Temple and Schur bounds for Cr₃V as a triangle with a dangling site

Sites 1, 2, 4 are Cr³⁺ (s = 3/2); site 3 is V⁴⁺ (s = 1/2). H = Σ J Sᵢ·Sⱼ over 4 bonds (model values, cm⁻¹):
J = 20 on 2–3
J = 15 on 1–3
J = 11 on 3–4
J = 7 on 1–2
Bound E(S), the lowest energy of total spin S, and find the ground state's spin.

Bounds are rounded outwards (lower ones down, upper ones up), and the squared elements w and the terms of Schur's sum are rounded up. Errors and differences come from the printed numbers.

With S(…) summing spins, H is H₀ = 7 S₁·S₂ + 15 S(1,2,4)·S₃ plus V = 5 S₂·S₃ − 4 S₃·S₄. If S(1,2) and S(1,2,4) have spins a and b, H₀ has Kambe's levels ε = 3.5 a(a+1) − 7.5 b(b+1) + 7.5 S(S+1) − 31.875. Piece by piece,
  5 S₂·S₃ ≥ −5×(1/2)×(3/2 + 1) = −6.25
  −4 S₃·S₄ ≥ −4×(1/2)×(3/2) = −3
So V ≥ −6.25 − 3 = −9.25.

By Weyl, a sector's nth level is at least its nth ε − 9.25; ρ is this bound for n = 2. Its first Kambe state has ⟨H⟩ = η ≥ E, where each bond of V adds J × projection factors × the dot product of the groups it joins. V's squared elements w to other states follow from 6j symbols, and only nonzero ones are listed. Temple gives E ≥ η − Σw/(ρ − η) if η < ρ. The Schur complement gives E ≥ L if L < ρ and Σ w/(ε − 9.25 − L) ≤ η − L.

S = 2, 7 multiplets: (a, b) = (1, 5/2) at ε = −45.5, (2, 5/2) at −31.5, (0, 3/2) at −15, (3, 5/2) at −10.5, …
  η = −45.5 + 5×(1/5)×(−7/4) − 4×(3/5)×(−7/4) = −43.05, and ρ = −40.75.
  To (2, 5/2) at −31.5: w = 5²×63/500 = 3.15
  To (0, 3/2) at −15: w = 5²×3/4 = 18.75
  To (1, 3/2) at −8: w = (5 + 2×4)²×9/100 = 15.21
  To (2, 3/2) at 6: w = 5²×3/125 = 0.6
  Temple: E ≥ −43.05 − 37.71/2.3 ≥ −59.45, worse than Weyl's −54.75.
  Schur: L = −45.21 works, as 3.15/4.46 + 18.75/20.96 + 15.21/27.96 + 0.6/41.96 ≤ 0.7063 + 0.8946 + 0.544 + 0.0143 = 2.1592 ≤ 2.16.

S = 1, 6 multiplets: (a, b) = (0, 3/2) at ε = −45, (1, 3/2) at −38, (2, 3/2) at −24, (1, 1/2) at −15.5, …
  η = −45 + 0 − 4×(−5/4) = −40, and ρ = −47.25.
  To (1, 3/2) at −38: w = 5²×25/48 < 13.03
  To (1, 1/2) at −15.5: w = 5²×5/12 < 10.42
  Temple fails, as η ≥ ρ.
  Schur: L = −48.81 works, as 13.03/1.56 + 10.42/24.06 ≤ 8.353 + 0.434 = 8.787 ≤ 8.81.

S = 3, 5 multiplets: (a, b) = (2, 7/2) at ε = −39, (3, 7/2) at −18, (1, 5/2) at −0.5, (2, 5/2) at 13.5, …
  η = −39 + 5×(2/7)×(−9/4) − 4×(3/7)×(−9/4) = −537/14, between −38.3572 and −38.3571, and ρ = −27.25.
  To (3, 7/2) at −18: w = 5²×27/784 < 0.86097
  To (1, 5/2) at −0.5: w = 5²×24/35 < 17.143
  To (2, 5/2) at 13.5: w = (5 + 2×4)²×6/49 < 20.694
  To (3, 5/2) at 34.5: w = 5²×3/980 < 0.076531
  Temple: E ≥ −38.3572 − 38.774501/11.1071 ≥ −41.85.
  Schur: L = −39.48 works, as 0.86097/12.23 + 17.143/29.73 + 20.694/43.73 + 0.076531/64.73 ≤ 0.0704 + 0.5767 + 0.4733 + 0.0012 = 1.1216 ≤ 1.1228.

Diagonalization certifies −44.45812 ≤ E(2) ≤ −44.45811. Errors from that upper end, relative to η − E ≈ −43.05 + 44.45811 = 1.40811, with Schur and Ritz keeping the lowest Kambe states exactly:
  Weyl: ≥ −54.75 (731%)
  Temple: ≥ −59.45 (1065%)
  1 state: ≥ −45.21 (53%), ≤ −43.05 (100%)
  2 states: ≥ −44.70 (17%), ≤ −43.31 (82%)
  3 states: ≥ −44.59 (9.4%), ≤ −44.02 (31%)
  5 states: ≥ −44.4662 (0.57%), ≤ −44.428 (2.1%)
  6 states: ≥ −44.45812 (<0.01%), ≤ −44.45809 (<0.01%)
Second-order perturbation theory, −43.05 − 3.15/14 − 18.75/30.5 − 15.21/37.5 − 0.6/51.5 ≈ −44.31, is too high by 11% of η − E.

For other spins Weyl gives E(0) ≥ −39.75 from (1, 1/2), E(4) ≥ −34.75 from (3, 9/2), E(5) ≥ 40.25 from (3, 9/2). That leaves S = 1 and 2 open. With every sector diagonalized, E(2) ≤ −44.45811 and any other spin has E ≥ −43.037, so 2 is lowest, by at least 1.42111 cm⁻¹.